Energy bounds for the spin-1 Heisenberg chain with bronze-mean bonds

An infinite chain has spins Sₙ of length 1 (ħ = 1). A bond of type A adds Sₙ·Sₙ₊₁ to H, and one of type B adds 0.25 Sₙ·Sₙ₊₁. The letters are those of the infinite word that A → AAAB, B → A generates. Bound the ground-state energy per site, e.

Bounds are rounded outwards (lower ones down, upper ones up). Gaps come from the printed bounds.

The word begins AAABAAABAAABAAAABAAABAAA. The letter counts transform by [[3, 1], [1, 0]], with leading eigenvalue (3 + √13)/2, so A and B have frequencies (1 + √13)/6 and (5 − √13)/6. Counting longer words in the substituted ones gives theirs likewise. Share each term equally among the windows of three spins that hold it. H is the sum of the windows' operators, so e is at least the mean of their lowest levels.

bonds | frequency | operator | lowest level
AA | (−2 + √13)/3 | 0.5 S₁·S₂ + 0.5 S₂·S₃ | −1.5
AB | (5 − √13)/6 | 0.5 S₁·S₂ + 0.125 S₂·S₃ | −1.0437
BA | (5 − √13)/6 | 0.125 S₁·S₂ + 0.5 S₂·S₃ | −1.0437

So e ≥ −1.2880.

On four spins equal shares give −1.3069. Shares may depend on the word, if they still add up along the chain. These optimized and rounded ones do better:

bonds | frequency | operator | lowest level
AAA | (−3 + √13)/2 | 0.3 S₁·S₂ + 0.4 S₂·S₃ + 0.3 S₃·S₄ | −1.5170
AAB | (5 − √13)/6 | 0.3 S₁·S₂ + 0.6 S₂·S₃ + 0.05 S₃·S₄ | −1.4533
ABA | (5 − √13)/6 | 0.1 S₁·S₂ + 0.2 S₂·S₃ + 0.1 S₃·S₄ | −0.6
BAA | (5 − √13)/6 | 0.6 S₂·S₃ + 0.3 S₃·S₄ | −(6 + 3√7)/10 ≈ −1.3937

So e ≥ −1.2605.

On five spins equal shares give −1.2468. These optimized and rounded ones do better:

bonds | frequency | operator | lowest level
AAAA | (−7 + 2√13)/3 | 0.2 S₁·S₂ + 0.3 S₂·S₃ + 0.3 S₃·S₄ + 0.2 S₄·S₅ | −1.4396
AAAB | (5 − √13)/6 | 0.2 S₁·S₂ + 0.5 S₂·S₃ + 0.8 S₃·S₄ + 0.15 S₄·S₅ | −2.4196
AABA | (5 − √13)/6 | 0 | 0
ABAA | (5 − √13)/6 | 0 | 0
BAAA | (5 − √13)/6 | 0.1 S₁·S₂ + 0.8 S₂·S₃ + 0.5 S₃·S₄ + 0.2 S₄·S₅ | −2.3705

So e ≥ −1.2146.

From above, cut the chain into blocks in symmetrized ground states, so that cut bonds average to zero. For example, open blocks have ground energies −2.000 for A, −0.500 for B, −4.646 for AAA, −3.387 for AAB and −4.044 for ABA. Optimized cuts give e ≤ −0.929 for blocks of up to 2 spins, −1.104 for 4, −1.163 for 6, −1.167 for 8 and −1.172 for 10. With up to six, the main blocks are AAA (65% of the spins) and AAAA (35%). After 6 substitutions A and B become blocks of 1549 and 469 spins that tile the chain with the frequencies of A and B. On them, matrix-product states of bond dimension 16 have energies of at most −1834.20 and −555.59, so the mean energy over the mean length gives e ≤ −1.184.

In the optimized lower bounds below, each window may pass to the next any operator on their common spins, which can beat the shares printed above. A gap is the distance to −1.184, as a fraction of |e| ≈ 1.184.

spins | words | equal shares | gap | optimized | gap | time
3 | 3 | −1.2880 | 8.8% | −1.2880 | 8.8% | 0.1 s
4 | 4 | −1.3069 | 10% | −1.258 | 6.3% | 0.2 s
5 | 5 | −1.2468 | 5.3% | −1.213 | 2.4% | 0.5 s
6 | 6 | −1.254 | 5.9% | −1.207 | 1.9% | 2 s

Hence −1.207 ≤ e ≤ −1.184. The lower bound comes from the optimized windows of six spins in this table, by a separate certificate that is not printed.